Bazley's bounds for two electrons on a sphere around a magnetic monopole, with screened Coulomb repulsion

Two electrons on a sphere that is pierced evenly by one flux quantum have H = ½(π₁² + π₂²) + V, with V = 20/(r + r³) along the chord r, for unit radius. The π are kinetic momenta, every Landau level is kept, and there is no Zeeman term. E is the lowest level with total angular momentum 0, whose states are spatially antisymmetric.

Bounds are rounded outwards (lower ones down, upper ones up). Gaps come from the printed numbers.

Write the state as f(r) times the free state in the lowest Landau level. On f, H = 1/2 + K + V, and means ⟨…⟩ have the weight r³ on [0, 2]. Here Krᵏ = ¼k(k + 4) rᵏ − k(k + 2) rᵏ⁻², so Kr² = −8 + 3r² and Kr⁴ = −24r² + 8r⁴. ⟨Krᵏ⟩ = 0 and ⟨r⟩ = 8/5 give ⟨r²⟩ = 8/3, ⟨r³⟩ = 32/7, ⟨r⁴⟩ = 8, ⟨r⁵⟩ = 128/9, ⟨r⁶⟩ = 128/5, ⟨r⁷⟩ = 512/11, ⟨r⁸⟩ = 256/3, ⟨r⁹⟩ = 2048/13 and ⟨r¹¹⟩ = 8192/15.

K has eigenfunctions f₀ = 1, f₁ = 1 − (3/8)r² and f₂ = 1 − r² + (5/24)r⁴, at 0, 3 and 8, and ⟨f₁²⟩ = ⟨1 − (3/4)r² + (9/64)r⁴⟩ = 1 − 2 + 9/8 = 1/8 and ⟨f₂²⟩ = ⟨1 − 2r² + (17/12)r⁴ − (5/12)r⁶ + (25/576)r⁸⟩ = 1 − 16/3 + 34/3 − 32/3 + 100/27 = 1/27. If P projects on the first n, Schwarz's inequality gives Bazley's V ≥ P(PV⁻¹P)⁻¹P. K plus this smaller operator is an n × n matrix with all other levels untouched, so its levels are lower bounds. V⁻¹ = (r + r³)/20 needs
⟨f₀|r + r³|f₀⟩ = ⟨r + r³⟩ = 8/5 + 32/7 = 216/35
⟨f₀|r + r³|f₁⟩ = ⟨r + (5/8)r³ − (3/8)r⁵⟩ = 8/5 + 20/7 − 16/3 = −92/105
⟨f₁|r + r³|f₁⟩ = ⟨r + (1/4)r³ − (39/64)r⁵ + (9/64)r⁷⟩ = 8/5 + 8/7 − 26/3 + 72/11 = 718/1155
⟨f₀|r + r³|f₂⟩ = ⟨r − (19/24)r⁵ + (5/24)r⁷⟩ = 8/5 − 304/27 + 320/33 = 56/1485
⟨f₁|r + r³|f₂⟩ = ⟨r − (3/8)r³ − (19/24)r⁵ + (97/192)r⁷ − (5/64)r⁹⟩ = 8/5 − 12/7 − 304/27 + 776/33 − 160/13 = −22444/135135
⟨f₂|r + r³|f₂⟩ = ⟨r − r³ − (7/12)r⁵ + r⁷ − (215/576)r⁹ + (25/576)r¹¹⟩ = 24056/135135.
Normalized, V⁻¹ ≈ [[0.3086, −0.1239, 0.009797], [−0.1239, 0.2487, −0.1220], [0.009797, −0.1220, 0.2403]], which is inverted before rounding.
n = 1 gives the level 20/(216/35) ≈ 3.241, but f₁ stays at 3, so only E − 1/2 ≥ 3.
For n = 2, inverting and adding K gives [[4.0515, 2.0189], [2.0189, 8.0277]], with lowest eigenvalue 6.0396 − √(1.9881² + 2.0189²) ≈ 3.206 < 8, so E − 1/2 ≥ 3.206.
For n = 3, inverting and adding K gives [[4.303, 2.742, 1.217], [2.742, 10.104, 3.496], [1.217, 3.496, 13.887]], with lowest eigenvalue 3.209 < 15, so E − 1/2 ≥ 3.209.

Rayleigh–Ritz in the same functions gives upper bounds. Here are the bounds on E − 1/2, with gaps relative to V's shift of this level, about 3.21.
n | lower | upper | gap
1 | 3.000 | 4.465 | 46%
2 | 3.206 | 3.217 | 0.34%
4 | 3.209833 | 3.209916 | 0.0026%
8 | 3.20988893 | 3.20988913 | 6.2×10⁻⁶%
16 | 3.209889011 | 3.209889060 | 1.5×10⁻⁶%
32 | 3.2098890430 | 3.2098890488 | 1.8×10⁻⁷%
Even functions miss the cusp f′(0)/f(0) = 20/3. Altogether 3.7098890430 ≤ E ≤ 3.7098890488.